Error bounds on the dipole moment μ_z of cis-HNAsH

HNAsH is a chain H–N–As–H′ with dihedral angle τ (0° is cis), with z pointing from N to As and H in the yz plane on the +y side. It has N–H = 1.03 Å, N–As = 1.71 Å, As–H′ = 1.57 Å, ∠HNAs = 114°, ∠H′AsN = 103° and τ = 0°. Ĥ is the Coulomb Hamiltonian of 8 electrons (34 more are frozen) in 8 orbitals: 14a′² 15a′² 16a′² 5a″² of Hartree–Fock (RHF) in cc-pVDZ, and the 4 virtual combinations closest to the STO-3G space. Its rounded integrals define a finite-basis problem, not the continuum one. Energies are in mEh, with totals counted from E(RHF) = −2289.718 Eh. The Fock levels are 14a′ −600 (43% on N), 15a′ −444 (71% on N), 16a′ −395 (54% on As), 5a″ −390 (58% on N), 6a″ 114 (58% on As), 17a′ 329 (56% on As), 18a′ 431 (55% on As) and 19a′ 614 (52% on H). Percentages are uncertified weights of orbitals on atoms and, below, of vectors in excitations i → a of the RHF determinant (only the largest are listed).

ψ is the lowest of 924 ¹A′ states (in Cs), and A is the dipole moment μ_z, Σqz over all charges q, about the centre of nuclear charge (in D). Operators are projected on these states. Enclose ⟨A⟩ in ψ from the means E, a and standard deviations σ, Δ of Ĥ, A in trial states φ: the normalized Møller–Plesset wavefunctions through a given order. A sharp floor under the second level may be used. Bounds are rounded outwards. Widths are taken from the printed bounds; other table entries, intermediate steps and diagnostics use unrounded values.

As an exception, ratios quoted in the text come from the printed numbers. Bounds on sin θ and the margin after ± are rounded up, and the worst-case cos θ down.

The one-electron matrix of A has the rounded eigenvalues −3.84, −1.7, −1.45, −1.23, 4.6, 6.46, 6.79, 8.66, and the frozen electrons add −17.33. Filling the unrounded ones from either end with 4 pairs gives A₋ = −33.8 ≤ A ≤ A₊ = 35.7. Shell by shell, RHF gives −17.330 (frozen electrons) + 2×2.825 (14a′) + 2×4.233 (15a′) − 2×1.274 (16a′) + 2×3.542 (5a″) ≈ 1.32. The determinant's Δ² = 2×3.73² (5a″ → 6a″) + 2×2.76² (15a′ → 18a′) + 2×1.64² (14a′ → 18a′) + 2×1.61² (16a′ → 17a′) + 2×0.928² (14a′ → 17a′) + 2×0.670² (15a′ → 19a′) + … ≈ 7.56², and its σ² = 309² is 21% 15a′ 5a″ → 6a″ 18a′, 19% 5a″² → 6a″² and 7.7% 14a′ 5a″ → 6a″ 19a′. The second ¹A′ level (79% 5a″ → 6a″), rounded down, is β = 232. A verified Cholesky factorization of Ĥ − β plus a rank-one term proves that only ψ lies below it (this step needs the whole matrix, and is not timed below).

Write ψ = φ cos θ + χ sin θ, with χ ⊥ φ. Any admixture of levels above β adds to the spread of φ's energy, so (Temple, Eckart) tan θ ≤ σ/(β − E), which for order 1 is 108.0/(232 + 73.3): at worst, sin θ = 0.3335 and cos θ = 0.9427. If B ⪰ 0 has mean b in φ, Cauchy–Schwarz gives ⟨B⟩ ≥ ⟨ψ|B|φ⟩²/b ≥ (b cos θ − Δ sin θ)²/b for a positive bracket (Weinhold). Here a = 1.21 and Δ = 6.295. For B = A + 33.8 the bracket is 35.01×0.9427 − 6.295×0.3335 = 30.90, so ⟨A⟩ ≥ −33.8 + 30.90²/35.01 ≈ −6.6. For B = 35.7 − A the bracket is 34.49×0.9427 − 6.295×0.3335 = 30.41, so ⟨A⟩ ≤ 35.7 − 30.41²/34.49 ≈ 8.9. Without Δ, the bound a ± (A₊ − A₋) sin θ = 1.21 ± 23.2 is 3.0 times as wide.

The same steps for each trial state, with the milliseconds taken to find it, give:
φ | dimension | ms | E | σ | a | Δ | sin θ ≤ | lower | upper
RHF | 1 | <0.1 | 0.0 | 309 | 1.32 | 7.56 | 0.801 | −27.4 | 29.6
order 1 | 87 | 0.4 | −73.3 | 108 | 1.21 | 6.30 | 0.334 | −6.6 | 8.9
order 2 | 625 | 0.7 | −81.3 | 47.6 | 1.02 | 6.09 | 0.151 | −1.6 | 3.6
order 3 | 913 | 1 | −82.8 | 23.6 | 1.03 | 6.02 | 0.0747 | −0.1 | 2.2
order 4 | 924 | 1 | −83.2 | 12.7 | 1.01 | 6.00 | 0.0405 | 0.4 | 1.6
order 6 | 924 | 2 | −83.3 | 4.44 | 1.02 | 5.99 | 0.0141 | 0.84 | 1.20
order 8 | 924 | 2 | −83.3 | 1.81 | 1.02 | 5.99 | 0.00576 | 0.94 | 1.09

The RHF value, 1.3204, is first excluded by order 6, and order 8 proves that correlation in this space lowers ⟨A⟩ by 0.23 to 0.39 D. ⟨A⟩ is positive, as order 4 is the first to prove. The width at order 8 is 50% of 0.302, the distance from RHF's 1.320 to the uncertified true 1.018.

Diagonalization (uncertified) gives E₀ = −83.27 and ⟨A⟩ = 1.018, and locates the slack. For some of the trial states, the table compares the bound on sin θ that an exact E₀ would allow with the true value, and then shows what the error χ is made of and how much it changes ⟨A⟩:
φ | E − E₀ | Eckart's √((E − E₀)/(β − E₀)) | true sin θ | χ | unsigned cosine of χ and (A − a)φ | linear term, sin 2θ ⟨χ, Aφ⟩ | ⟨A⟩ − a
order 1 | 9.9 | 0.18 | 0.11 | 62% doubles | 0.14 | −0.20 | −0.20
order 2 | 1.9 | 0.079 | 0.050 | 59% doubles | 0.0065 | −0.0040 | −0.0055
order 3 | 0.44 | 0.038 | 0.024 | 53% doubles | 0.023 | −0.0066 | −0.0071
order 4 | 0.11 | 0.019 | 0.011 | 49% doubles | 0.047 | 0.0063 | 0.0061
order 6 | 0.0087 | 0.0053 | 0.0027 | 38% doubles | 0.055 | 0.0018 | 0.0018

At order 2, the bound on sin θ is 3.0 times the truth: it allows for an error only 315 above E₀, while the root-mean-square excitation is 948. For order 2, (A − a)φ is 89% singles and χ mainly doubles, and taking the two as parallel overstates the linear term 150-fold.

With order 8's sin θ ≤ 0.00576, other observables are bounded too:
observable | range | RHF | a | Δ | lower | upper
electron repulsion, Σ1/r_ij over pairs of the 8 active electrons (in Eh) | [8.36, 15.37] | 9.741 | 9.591 | 0.740 | 9.582 | 9.600
inverse-distance sum at H, Σ1/r over the active electrons, with r measured from the H nucleus (in a₀⁻¹) | [1.76, 4.93] | 2.9755 | 2.9732 | 0.409 | 2.9684 | 2.9780

Varying N–As, with new orbitals, order 8 gives:
N–As | β − E | σ | sin θ ≤ | range | a | Δ | lower | upper
1.50 Å | 380 | 0.496 | 0.00131 | [−29.8, 32.3] | 0.525 | 5.57 | 0.509 | 0.540
1.71 Å | 315 | 1.81 | 0.00576 | [−33.8, 35.7] | 1.02 | 5.99 | 0.94 | 1.09
2.00 Å | 242 | 6.00 | 0.0249 | [−39.4, 41] | 1.30 | 6.35 | 0.96 | 1.65
2.30 Å | 178 | 12.9 | 0.0721 | [−44.8, 46.9] | 1.1 | 6.48 | −0.1 | 2.4
2.70 Å | 65 | 66.1 | 0.711 | [−54, 55] | 0.02 | 6.64 | −34 | 35